Density-matrix conditions for an acyclic C₁₀H₁₂ non-Kekulé diradical in the Hubbard model

The molecule is C₁₀H₁₂, with the SMILES [CH2]C=CC(=CC=C)C([CH2])=C. Its 10 carbons, numbered in that order, have one π orbital each, and the nine bonds are 1–2–…–7, 8–9, 4–8 and 8–10. The Hamiltonian is H = −t Σ hᵢⱼ + U Σ nᵢ↑nᵢ↓, where hᵢⱼ = Σσ (c†ᵢσ cⱼσ + h.c.) hops along a bond. Here t = 1 and U = 4, so energies are in units of t.

We bound E₀, the lowest energy of this finite lattice model with 10 π electrons and any spin, by minimizing ⟨H⟩ under conditions that every two-electron density matrix obeys. The dual solutions are verified in interval arithmetic.

Bounds are rounded outwards (lower ones down, upper ones up, after a tiny safety margin that can shift even round values). Gaps, gains and their percentages come from the printed numbers.

The Hückel levels are ±2.136, ±1.414 (twice), ±0.662 and 0 (twice), so 10 free electrons leave an open shell, with two in the two orbitals at 0. The best determinant found, which breaks spin symmetry with |n↑ − n↓| up to 0.89, gives E₀ ≤ −4.192 and a Lanczos vector of spin 0 over 63,504 determinants gives E₀ ≤ −5.133, a correlation energy of 0.941.

Averaged over spin rotations and the four permutations of the atoms that preserve H, the one- and two-electron density matrices have 1001 distinct entries, which fix ⟨H⟩ and are tied by ⟨Σnᵢ⟩ = 10 and ⟨c†c(Σnᵢ − 10)⟩ = 0. Condition D asks for ⟨A†A⟩ ≥ 0 for every combination A of products cc, which gives blocks of 55 singlet and 45 triplet pairs. Alone, it lets all 45 electron pairs take the ground state of two electrons with the one-body terms divided by 9. That energy is at least −0.4129 for a singlet and −0.3945 for a triplet, so E₀ ≥ 45×(−0.4129) = −18.5805. This puts 8.39 electrons in one orbital.

Q does the same for c†c†, and G for c†c less a constant, with 100 charge and 100 spin operators. T1 and T2 ask for ⟨A†A + AA†⟩ ≥ 0 with A made of ccc or of c†cc, in which three-electron terms cancel; T2 has 1000 spin-½ and 450 spin-3/2 operators. Symmetry splits the blocks further.

conditions | largest block | seconds | E₀ ≥ | gap/correlation energy
DQ | 28 | 0.9 | −7.600 | 262%
DG | 46 | 3.0 | −5.560 | 45%
DQG | 46 | 3.5 | −5.505 | 40%
DQG + T1 | 130 | 15 | −5.282 | 16%
DQG + T2 terms within a bond | 46 | 3.8 | −5.505 | 40%
DQG + T2 terms on any two atoms | 126 | 6.3 | −5.315 | 19%
DQG + T1 + T2 | 396 | 150 | −5.212 | 8.4%

The optima found violate the missing conditions by these lowest eigenvalues, for A with a unit vector of coefficients over distinct products of spin orbitals.

optimum | Q (singlet, triplet) | G (charge, spin) | T1 (spin ½, 3/2) | T2 (spin ½, 3/2)
D | −3.6, −3.6 | −9.2, −34 | −3.8, −3.8 | −34, −34
DQ | imposed | −0.79, −0.56 | −0.18, −0.10 | −0.79, −0.69
DG | −0.054, −0.012 | imposed | −0.071, −0.040 | −0.092, −0.059
DQG | imposed | imposed | −0.049, −0.039 | −0.069, −0.057
DQG + T1 | imposed | imposed | imposed | −0.026, −0.019

A most violated T2 operator at the DQG optimum has 0.1%, 67.0% and 32.9% of its weight on one, two and three atoms. Of the 0.293 that T1 and T2 gain together, T1 alone brings 76% and T2 within bonds 0%. Taking one block out of DQG lowers its unrounded bound by 0.326 for G's spin block, 0.126 for G's charge block, 0.051 for D's singlets and 0.051 for Q's singlets, and by under 0.001 for D's triplets or Q's triplets. Some of the uncertified optimal moments compare with the symmetry-averaged trial state's as follows.

moment | DQ | DQG | all five | trial state
⟨n₁↑n₁↓⟩ | 0.045 | 0.062 | 0.067 | 0.068
⟨n₂↑n₂↓⟩ | 0.055 | 0.097 | 0.101 | 0.101
⟨n₃↑n₃↓⟩ | 0.048 | 0.083 | 0.091 | 0.093
⟨n₄↑n₄↓⟩ | 0.059 | 0.108 | 0.117 | 0.121
⟨n₈↑n₈↓⟩ | 0.061 | 0.109 | 0.119 | 0.120
⟨h₁₂⟩ | 1.422 | 1.167 | 1.184 | 1.207
⟨h₂₃⟩ | 0.886 | 0.914 | 0.875 | 0.843
⟨h₃₄⟩ | 1.059 | 0.948 | 0.943 | 0.945
⟨h₄₈⟩ | 0.547 | 0.707 | 0.701 | 0.664
⟨h₈₉⟩ | 1.139 | 0.986 | 0.981 | 0.991
⟨S₁·S₂⟩ | −1.167 | −0.489 | −0.470 | −0.485
⟨S₂·S₃⟩ | −0.547 | −0.291 | −0.267 | −0.249
⟨S₃·S₄⟩ | −0.709 | −0.307 | −0.299 | −0.298
⟨S₄·S₈⟩ | −0.190 | −0.173 | −0.159 | −0.143
natural occupation 4 | 1.828 | 1.606 | 1.573 | 1.584
natural occupation 5 | 1.000 | 1.000 | 1.000 | 1.000
natural occupation 6 | 1.000 | 1.000 | 0.999 | 1.000
natural occupation 7 | 0.172 | 0.394 | 0.426 | 0.416

As U varies, the first three rungs give these lower bounds.

U | best determinant | trial spin | E₀ ≤ | DQ | DG | DQG | last gap/correlation energy
−4 | −24.192 | 0 | −25.133 | −180.001 | −25.599 | −25.505 | 40%
1 | −8.980 | 0 | −9.151 | −9.734 | −9.226 | −9.212 | 36%
2 | −6.901 | 0 | −7.459 | −8.819 | −7.673 | −7.636 | 32%
4 | −4.192 | 0 | −5.133 | −7.600 | −5.560 | −5.505 | 40%
8 | −2.210 | 0 | −2.949 | −6.138 | −3.452 | −3.412 | 63%
16 | −1.120 | 0 | −1.538 | −4.573 | −1.915 | −1.901 | 87%